A massless particle in a sum of two powers: local-energy bounds for a nonlocal operator

In the continuum in three dimensions (ħ = c = 1), H = |p| + V(r), where |p| = √(−∇²) and V = r^(5/2) + 0.2r. Bound the lowest level E for ℓ = 0, ℓ = 1 and ℓ = 3. Gaps are relative to the kinetic energy.

Bounds are rounded outwards (lower ones down, upper ones up). Gaps come from the printed numbers.

Dividing out r^ℓ turns each sector into the radial problem in D = 3 + 2ℓ dimensions. The kernel of |p| is negative off the diagonal, so Barta's inequality survives: E ≥ inf L, with L = V + (|p|ψ)/ψ, for any positive ψ. Take ψ = z^h Q(z), with z = a²/(a² + r²), h = (D + 1)/2 and a polynomial Q. Since z^h is the Poisson kernel, |p| acts on it by a derivative in a, and further derivatives give |p|z^(h+j) = z^h Tⱼ(z)/a, with T₀ = 2hz − 1 and Tⱼ₊₁ = Tⱼ + [Tⱼ/2 − (1 − z)(hTⱼ + zTⱼ′)]/(h + j). For each number of terms, a is chosen anew and linear programs choose Q, which is rounded to integers, and interval arithmetic proves each infimum. The tables show L at a few radii, the Ritz upper bound from the same functions, and the gap between the two bounds.

For ℓ = 0, D = 3, and the recursion starts with T₀ = −1 + 4z, T₁ = −1/4 − 2z + 6z², T₂ = −1/8 − z/2 − 3z² + 8z³ and T₃ = −5/64 − z/4 − 3z²/4 − 4z³ + 10z⁴.
- a = 1.2 and Q = 1 give L = V + (−5 + 20z)/6 ≥ 2.2, tightest at r ≈ 0.74. This ψ has ⟨|p|⟩ = 5/4 and ⟨V⟩ ≈ 2.1557.
- a = 1.5 and Q = 1 + 3097z give L = V + (−3101 − 24760z + 74328z²)/(6Q) ≥ 2.29, tightest at r ≈ 0.75.
- a = 2 and Q = 7 − 31z + 37z² give L = V + (−31 + 572z − 2376z² + 2368z³)/(16Q) ≥ 2.447, tightest at r ≈ 0.85.
- a = 1.5 and Q = 38 − 273z + 556z² + 193z³ − 740z⁴ + 324z⁵ give L ≥ 2.491, tightest at r ≈ 0.48 and 1.0.
- With four terms the search removed under 15% of the error, so no bound is listed.
terms | L(0.15) | L(0.4) | L(0.8) | L(2) | L(4) | lower | upper | gap | lower bound's time
1 | 2.49 | 2.35 | 2.21 | 6.11 | 32.24 | 2.2 | 3.406 | 70% | 10 ms
2 | 2.50 | 2.40 | 2.30 | 5.70 | 30.61 | 2.29 | 2.580 | 17% | 0.1 s
3 | 2.570 | 2.524 | 2.449 | 2.474 | 33.00 | 2.447 | 2.5431 | 5.6% | 0.2 s
6 | 2.5047 | 2.4925 | 2.4942 | 2.5086 | 32.19 | 2.491 | 2.49766 | 0.39% | 0.4 s
With up to eight terms Ritz reaches 2.49759, which leaves a gap of 0.38% of the kinetic energy, itself about 1.72.

For ℓ = 1, D = 5, and the recursion starts with T₀ = −1 + 6z, T₁ = −1/6 − 2z + 8z², T₂ = −1/16 − 3z/8 − 3z² + 10z³ and T₃ = −1/32 − 3z/20 − 3z²/5 − 4z³ + 12z⁴.
- a = 1.2 and Q = 1 give L = V + (−5 + 30z)/6 ≥ 3.3, tightest at r ≈ 0.95. This ψ has ⟨|p|⟩ = 25/12 and ⟨V⟩ ≈ 2.0066.
- a = 1.5 and Q = 1 + 3465z give L = V + (−1157 − 13848z + 55440z²)/(3Q) ≥ 3.38, tightest at r ≈ 0.92.
- a = 2 and Q = 10 − 43z + 49z² give L = V + (−283 + 6126z − 23568z² + 23520z³)/(96Q) ≥ 3.558, tightest at r ≈ 0.97.
- a = 1.5 and Q = 96 − 744z + 1922z² − 1496z³ + 144z⁴ + 170z⁵ give L ≥ 3.6032, tightest at r ≈ 1.9.
- With four terms the search removed under 15% of the error, so no bound is listed.
terms | L(0.2) | L(0.5) | L(1) | L(2) | L(5) | lower | upper | gap | lower bound's time
1 | 4.09 | 3.70 | 3.32 | 6.55 | 56.34 | 3.3 | 4.090 | 32% | 8 ms
2 | 3.85 | 3.62 | 3.40 | 6.34 | 54.67 | 3.38 | 3.672 | 12% | 0.2 s
3 | 3.768 | 3.671 | 3.559 | 3.668 | 57.27 | 3.558 | 3.6675 | 4.4% | 0.3 s
6 | 3.6486 | 3.6055 | 3.6057 | 3.6261 | 57.14 | 3.6032 | 3.61309 | 0.40% | 0.5 s
With up to eight terms Ritz reaches 3.61300, which leaves a gap of 0.39% of the kinetic energy, itself about 2.50.

For ℓ = 3, D = 9, and the recursion starts with T₀ = −1 + 10z, T₁ = −1/10 − 2z + 12z², T₂ = −1/40 − z/4 − 3z² + 14z³ and T₃ = −1/112 − z/14 − 3z²/7 − 4z³ + 16z⁴.
- a = 1.2 and Q = 1 give L = V + (−5 + 50z)/6 ≥ 5.15, tightest at r ≈ 1.2. This ψ has ⟨|p|⟩ = 15/4 and ⟨V⟩ ≈ 1.9182.
- a = 1.5 and Q = 1 + 3986z give L = V + (−1332 − 26540z + 159440z²)/(5Q) ≥ 5.24, tightest at r ≈ 1.2.
- a = 2 and Q = 8 − 35z + 40z² give L = V + (−11 + 280z − 1080z² + 1120z³)/(4Q) ≥ 5.428, tightest at r ≈ 1.2.
- a = 2 and Q = 19 − 86z + 117z² − 36z³ give L = V + (−3641 + 93890z − 382920z² + 498960z³ − 161280z⁴)/(560Q) ≥ 5.442, tightest at r ≈ 1.1 and 1.8.
- a = 1.5 and Q = 450 − 3888z + 12183z² − 16213z³ + 9777z⁴ − 2197z⁵ give L ≥ 5.4835, tightest at r ≈ 0.74 and 1.2.
terms | L(0.2) | L(0.6) | L(1.2) | L(3) | L(6) | lower | upper | gap | lower bound's time
1 | 7.33 | 6.23 | 5.15 | 16.50 | 88.87 | 5.15 | 5.669 | 14% | 10 ms
2 | 6.52 | 5.88 | 5.25 | 16.12 | 87.39 | 5.24 | 5.531 | 7.6% | 0.2 s
3 | 5.922 | 5.675 | 5.430 | 17.55 | 89.76 | 5.428 | 5.5378 | 2.9% | 0.3 s
4 | 5.734 | 5.573 | 5.450 | 17.64 | 89.75 | 5.442 | 5.4983 | 1.5% | 0.3 s
6 | 5.728 | 5.4943 | 5.4836 | 17.40 | 89.68 | 5.4835 | 5.49302 | 0.25% | 0.7 s
With up to eight terms Ritz reaches 5.49276, which leaves a gap of 0.24% of the kinetic energy, itself about 3.83.

The step from ℓ = 0 to ℓ = 1 is between 1.105 and 1.122.